The dipole moment μ_z of imidazol-2-one from density matrices under an energy cap

Imidazol-2-one, C₃H₄N₂O, is the planar ring NH–C(O)–NH–CH–CH, numbered 1 to 5 in that order, with O6 on C2. The ring atoms lie on a circle in the yz plane, with z pointing from its centre to C2 and numbers increasing from +z towards +y, and outside bonds are radial. Its bonds, and their symmetric copies, are N1–C2 = 1.39, N3–C4 = 1.39, C4–C5 = 1.36, C2–O6 = 1.22, N–H = 1.01 and C–H = 1.09 Å. Ĥ is the Coulomb Hamiltonian of 8 π electrons (36 more are frozen) in 6 orbitals: π₁² π₂² π₃² π₄² of Hartree–Fock (RHF) in cc-pVDZ, and the 2 virtual π combinations closest to the STO-3G space. Its rounded integrals define a finite-basis problem, not the continuum one. Energies are in mEh, with totals counted from E(RHF) = −299.720 Eh. The Fock levels are π₁ −631 (26% on C2), π₂ −471 (52% on O6), π₃ −459 (45% each on N1 and N3), π₄ −296 (27% each on C4 and C5), π₅ 296 (45% each on C4 and C5) and π₆ 319 (59% on C2). Percentages are uncertified weights of orbitals on atoms and, below, of vectors in excitations i → a of the RHF determinant (only the largest are listed).

ψ is the lowest of 57 ¹A₁ states (in C₂v), and A is the dipole moment μ_z, Σqz over all charges q, about the centre of nuclear charge (in D). Operators are projected on these states. Enclose ⟨A⟩ in ψ by semidefinite programs over the 204 elements of the one- and two-electron density matrices, given the electron number N, the spin S and an upper bound U on the energy. Bounds are rounded outwards. Widths are taken from the printed bounds; other table entries, intermediate steps and diagnostics use unrounded values.

The one-electron matrix of A has the rounded eigenvalues −9.52, −3.8, 0.12, 0.18, 6.52, 6.75, and the frozen electrons add −1.09. Filling the unrounded ones from either end with 4 pairs gives A₋ = −27.2 ≤ A ≤ A₊ = 26.1. Shell by shell, RHF gives −1.088 (frozen electrons) − 2×0.728 (π₁) − 2×3.821 (π₂) + 2×0.733 (π₃) + 2×2.222 (π₄) ≈ −4.28. Every state has ⟨O†O⟩ ≥ 0 for O ~ aa (D), a†a† (Q) and a†a (G), and ⟨O†O + OO†⟩ ≥ 0 for aaa (T1) and a†aa (T2). For O ~ a†a that keep its spin and spatial symmetry, the eigenstate ψ also obeys 7 Brillouin equations ⟨[Ĥ, O]⟩ = 0 (B) and, being the lowest, stability, ⟨[O†, [Ĥ, O]]⟩ ≥ 0 (St). So ⟨A⟩ lies between the extremes of A over all density matrices that pass these tests and have ⟨Ĥ⟩ ≤ U; no gap is needed. With U = −44.57, from full CI, verified dual solutions give these intervals, whose widths are in units of 0.245, the distance from RHF's −4.278 to the uncertified true −4.033:
conditions | largest block | seconds | energy ≥ | ⟨A⟩ | width
D and occupations ≤ 2 | 13 | 0.062 | −2536 | [−27.2, 26.1] | 220
DQ | 13 | 0.081 | −68 | [−6.6, −1.8] | 20
DQG | 20 | 0.14 | −46.6 | [−4.7, −3.3] | 5.7
DQG + B | 20 | 0.14 | −46.6 | [−4.31, −3.74] | 2.3
DQG + T1 + T2 | 112 | 1.7 | −44.596 | [−4.11, −3.95] | 0.65
DQG + T1 + T2 + B | 112 | 1.8 | −44.596 | [−4.064, −4.002] | 0.25

B removes 59% of the DQG width. It cannot raise the energy bound, since the relaxed set is closed under orbital rotations. T1 and T2 take the distance from that bound to U from 2.03 to 0.026, for which a square-root law predicts a width of 1.4×√(0.026/2.03) ≈ 0.16; it is 0.16. Keeping occupations between 0 and 2, DQG + B gives [−4.35, −3.70] without D, [−5.2, −2.7] without Q and [−5.4, −3.0] without G.

On states of this N and S, with the squares O†O sorted by O's spin, the DQG certificates read, with rounded multipliers, A + 4.7 ⪰ 0.170(U − Ĥ) + squares, whose mean in ψ includes 42% from singlet G, 22% from singlet Q and 18% from triplet G; and −3.3 − A ⪰ 0.171(U − Ĥ) + squares, whose mean in ψ includes 43% from singlet G, 20% from singlet Q and 18% from triplet G. DQG's extreme one-electron density matrices (uncertified) differ most in:
element | of A | at the minimum | in ψ | at the maximum
π₄–π₆ | 2.64 | −0.061 | 0.015 | 0.069
π₃–π₅ | 1.88 | −0.027 | 0.004 | 0.049
π₂–π₆ | 1.58 | −0.003 | 0.027 | 0.064
π₆ | −4.06 | 0.036 | 0.035 | 0.045
The minimum has |⟨[Ĥ, O]⟩| = 64 for the rotation of π₄ into π₆, and a violated doublet T2 condition, led by a†(π₆) a(π₅) a(π₄). The maximum has |⟨[Ĥ, O]⟩| = 57 for the rotation of π₄ into π₆, and a violated doublet T2 condition, led by a†(π₆) a(π₅) a(π₄).

Looser caps give these intervals, beside the extremes over genuine states under the same cap:
cap U | all ¹A₁ states (uncertified) | DQG | DQG + B | DQG + B + St
none | – | [−27.2, 26.1] | [−23.3, 23.7] | [−15.9, 14.0]
0 (RHF) | [−7.2, −0.8] | [−7.4, −0.7] | [−5.6, −2.4] | [−5.5, −2.4]
−43.5 (CISD) | [−4.52, −3.54] | [−4.9, −3.2] | [−4.38, −3.67] | [−4.38, −3.67]
−44.57 (full CI) | [−4.078, −3.989] | [−4.7, −3.3] | [−4.31, −3.74] | [−4.31, −3.74]

Under the RHF and CISD caps, DQG + B gives a narrower interval than perfect knowledge of which density matrices belong to states would. With no cap, B and St leave 56% of DQG's interval, and B alone 88%. The RHF value, −4.2781, is first excluded by DQG + T1 + T2, and DQG + T1 + T2 + B proves that correlation in this space raises ⟨A⟩ by 0.214 to 0.277 D. ⟨A⟩ is negative, as DQ is the first to prove.